Frustrating spins 1/2 on an 8-site fragment of the face-centred cubic lattice

All 8 sites have spin s = 1/2. H = Σ J Sᵢ·Sⱼ over 16 bonds:
J = 1 on 1–3, 2–3, 3–5, 3–7, 3–8, 4–8, 6–8
J = x on 1–2, 1–5, 2–7, 3–4, 3–6, 4–6, 5–7, 5–8, 7–8
As x rises from 0, bound the first point x* at which the ground state's total spin changes.

Bounds are rounded outwards (lower ones down, upper ones up), and the intercepts and slopes of the states' lines are rounded up. Percentages come from the printed bounds.

Write H = A + xB. For x ≤ 0, Lieb–Mattis applies to the sublattices {1,2,5,7,8} and {3,4,6}, of spins 5×1/2 = 5/2 and 3×1/2 = 3/2, so S = 1. Let E be the lowest energy with S = 1, and F that of the other 4 sectors. Certified diagonalization (<0.1 s) gives, at x = 0:
S | multiplets | energy ≥ | slope ⟨B⟩ ≤
0 | 14 | −2.165 | −0.114
1 | 28 | −2.653 | 2.062
2 | 20 | −2.524 | 1.330
3 | 7 | −1.321 | 1.561
4 | 1 | 1.749 | 2.251

Split B into solvable pieces, with S(…) summing spins:
  0.5 S₁·S(2,5) ≥ −0.5×(1/2)×(1 + 1) = −0.5; likewise S₂·S(1,7)
  0.5 S(3,4,6)² ≥ 0.5×(1/2)×(3/2) = 0.375
  0.5 S(5,7,8)² ≥ 0.5×(1/2)×(3/2) = 0.375
  0.5 S₁·S₅ ≥ −0.5×(1/2)×(1/2 + 1) = −0.375; likewise S₂·S₇
Pairs in several pieces get their full J: 2×0.5 = 1 on 1–2, 1–5 (and pairs equivalent by symmetry). Subtract the squares' s(s+1) terms, 3×0.75 = 2.25. So B ≥ −2×0.5 + 0.375 + 0.375 − 2×0.375 − 2.25 = −3.25. By Weyl, F ≥ −2.524 − 3.25x while E's state at x = 0 gives E ≤ −2.652 + 2.062x, so x* ≥ 0.128/5.312 ≥ 0.0240.

E and F are concave, so they lie above their chords and below their states' lines ⟨A⟩ + x⟨B⟩. The spin holds while one of E's lines is under F's chords, and has changed once one of F's lines is under E's chords. A coarse scan first finds the spin changed at x = 1, so start there.
x = 1: E ≥ −3.287 with line −1.38 − 1.905x, and F ≥ −3.589 (S = 0) with line −0.749 − 2.838x.
  −2.652 + 2.062x minus F's chord is −0.128 at 0 and 2.999 at 1, so x* ≥ 1×0.128/3.127 ≥ 0.040.
  −0.749 − 2.838x minus E's chord is 1.904 at 0 and −0.3 at 1, so x* ≤ 1×1.904/2.204 ≤ 0.87.
x = 0.5: E ≥ −2.483 with line −1.867 − 1.229x, and F ≥ −2.239 (S = 0) with line −2.135 − 0.204x.
  −2.652 + 2.062x minus F's chord is −0.128 at 0 and 0.618 at 0.5, so x* ≥ 0.5×0.128/0.746 ≥ 0.085.
  −0.749 − 2.838x minus E's chord is 0.315 at 0.5 and −0.3 at 1, so x* ≤ 0.5 + 0.5×0.315/0.615 ≤ 0.76.
x = 0.3: E ≥ −2.271 with line −2.002 − 0.893x, and F ≥ −2.204 (S = 0) with line −2.157 − 0.151x.
  −2.652 + 2.062x minus F's chord is −0.128 at 0 and 0.1706 at 0.3, so x* ≥ 0.3×0.128/0.2986 ≥ 0.12.
x = 0.2: E ≥ −2.253 with line −2.63 + 1.889x, and F ≥ −2.29 (S = 2) with line −2.489 + 1x.
  −2.63 + 1.889x minus F's chord is −0.106 at 0 and 0.0378 at 0.2, so x* ≥ 0.2×0.106/0.1438 ≥ 0.147.
  −2.489 + 1x minus E's chord is 0.164 at 0 and −0.036 at 0.2, so x* ≤ 0.2×0.164/0.2 ≤ 0.164.
x = 0.16: E ≥ −2.3296 with line −2.6419 + 1.9521x, and F ≥ −2.3311 (S = 2) with line −2.5026 + 1.0724x.
  −2.6419 + 1.9521x minus F's chord is −0.1179 at 0 and 0.001536 at 0.16, so x* ≥ 0.16×0.1179/0.119436 ≥ 0.1579.
  −2.5026 + 1.0724x minus E's chord is 0.1504 at 0 and −0.001416 at 0.16, so x* ≤ 0.16×0.1504/0.151816 ≤ 0.1586.
x = 0.1582: E ≥ −2.3332 with line −2.6422 + 1.9543x, and F ≥ −2.3331 (S = 2) with line −2.5031 + 1.0756x.
  −2.6419 + 1.9521x minus F's chord is −0.1179 at 0 and 0.00002222 at 0.1582, so x* ≥ 0.1582×0.1179/0.11792222 ≥ 0.1581.
  −2.5026 + 1.0724x minus E's chord is 0.00025368 at 0.1582 and −0.001416 at 0.16, so x* ≤ 0.1582 + 0.0018×0.00025368/0.00166968 ≤ 0.1585.

So 0.1581 ≤ x* ≤ 0.1585. The width is 0.25% of the lower end, and Weyl's bound reached 15% of that end. To first order in x, S = 2 would cross at (−2.524 + 2.653)/(2.062 − 1.33) ≈ 0.176. Classical spins start to cant near 0.194. Further diagonalization finds a ground state with S = 2 at x = 0.159; S = 1 at x = 0.5; S = 0 at x = 1, 1.5, 2, 3, 5 and 10.